Sharing out the kinetic energy in LiH₈¹⁰⁺ as a centred cube

Nucleus 1 (charge 3) is at the origin; nuclei 2–9 (charge 1) are 1.2 from the origin along (±1,±1,±1). They are held fixed. An electron in ℝ³, at distances r₁, …, r₉ from them, has H = −½Δ − 3/r₁ − 1/r₂ − … − 1/r₉ in atomic units. How well do fragments of fewer than 9 nuclei bound its ground energy E from below?

Bounds are rounded outwards (lower ones down, upper ones up). Gaps, and the percentages of them closed, come from the printed bounds.

The point group Oh makes the sites within {2–9} equivalent. The distances are
site | to 1 | to 2–9
1 | – | 1.2 (×8)
2 | 1.2 | 1.39 (×3), 1.96 (×3), 2.4

If H is an average of Hamiltonians with charges on fewer sites, E is at least the average of their ground energies, since H's ground state is a trial state for each of these fragments. If each fragment's weight is shared among its images under Oh, it's enough to match the total charges 3 on {1} and 8 on {2–9}. Single atoms do best with charge 11 each and the weights 3/11 and 8/11, which gives E ≥ −60.5. For more sites, a search with linear programs picks weights, and charges in steps of 0.5. Beyond pairs it skips some sets of sites, favouring the most spread out. Pairs are certified in spheroidal coordinates, larger fragments by Birman–Schwinger.

With nearest-neighbour pairs:
−½Δ − 3/r₁ − 8/r₂ (sites 1.2 apart) ≥ −34.51, weight 1
Its images average to H, so E ≥ −34.51.

With all pairs:
−½Δ − 5.5/r₁ − 5.5/r₂ (sites 1.2 apart) ≥ −19.94, weight 6/11
−½Δ − 5.5/r₂ − 5.5/r₉ (sites 2.4 apart) ≥ −17.42, weight 5/11
The charges add up: (6/11)(5.5) = 3 on {1}; (6/11)(5.5) + (5/11)(11) = 8 on {2–9}. So E ≥ −(6/11)(19.94) − (5/11)(17.42) ≥ −18.80.

With triples:
−½Δ − 3/r₁ − 3.5/r₂ − 3.5/r₉ (sites 1.2, 1.2, 2.4 apart) ≥ −10.83, weight 5/19
−½Δ − 3.5/r₁ − 4/r₂ − 4/r₉ ≥ −13.28, weight 12/19
−½Δ − 3.5/r₂ − 3.5/r₅ − 3.5/r₇ (sites 1.96, 1.96, 1.96 apart) ≥ −9.93, weight 2/19
The charges add up: (5/19)(3) + (12/19)(3.5) = 3 on {1}; (5/19)(7) + (12/19)(8) + (2/19)(10.5) = 8 on {2–9}. So E ≥ −(5/19)(10.83) − (12/19)(13.28) − (2/19)(9.93) ≥ −12.29.

With quadruples:
−½Δ − 3/r₁ − 2.5/r₂ − 2.5/r₅ − 2.5/r₇ (sites 1.2, 1.2, 1.2, 1.96, 1.96, 1.96 apart) ≥ −10.88, weight 2/3
−½Δ − 3/r₁ − 3/r₂ − 3/r₅ − 3/r₇ ≥ −12.23, weight 1/3
The charges add up: (2/3)(3) + (1/3)(3) = 3 on {1}; (2/3)(7.5) + (1/3)(9) = 8 on {2–9}. So E ≥ −(2/3)(10.88) − (1/3)(12.23) ≥ −11.33.

All 9 nuclei together, with 20 Sturmian shells each, give −11.162 ≤ E ≤ −11.142 in 1.7 s. Gaps are measured from −11.142.
fragments | site sets tried | lower | gap/(−E) | previous gap closed | added time
atoms | 2 | −60.5 | 443% | – | –
nearest-neighbour pairs | 1 | −34.51 | 210% | 53% | 0.4 s
all pairs | 4 | −18.80 | 69% | 67% | 0.3 s
triples | 6 | −12.29 | 10% | 85% | 13 s
quadruples | 7 | −11.33 | 1.7% | 84% | 19 s

By weight, the chosen pairs are 1.75 apart, against 1.65 over all 36 pairs. Searching again without one pair and its equivalents takes −18.80 to −26.17 for {1,2} and −19.04 for {2,9}. The pair bound lets each fragment choose its own state, with these uncertified moments:
state | ⟨−½Δ⟩ | ⟨1/r⟩ at 1 | ⟨1/r⟩ at 2–9
{1,2}, charges 5.5, 5.5 | 14.2 | 3.10 | 3.10
{2,9}, charges 5.5, 5.5 | 15.1 | – | 2.96
all 9 | 4.6 | 3.03 | 0.833
On average they pay 14.6 of kinetic energy for 33.4 of attraction, where the real state pays 4.6 for 15.7.

The nuclei repel by at least 36.45, so the −34.51 from nearest-neighbour pairs, unlike the atoms' bound, puts this geometry above −4.5, the energy of Li²⁺ and 8 distant bare nuclei.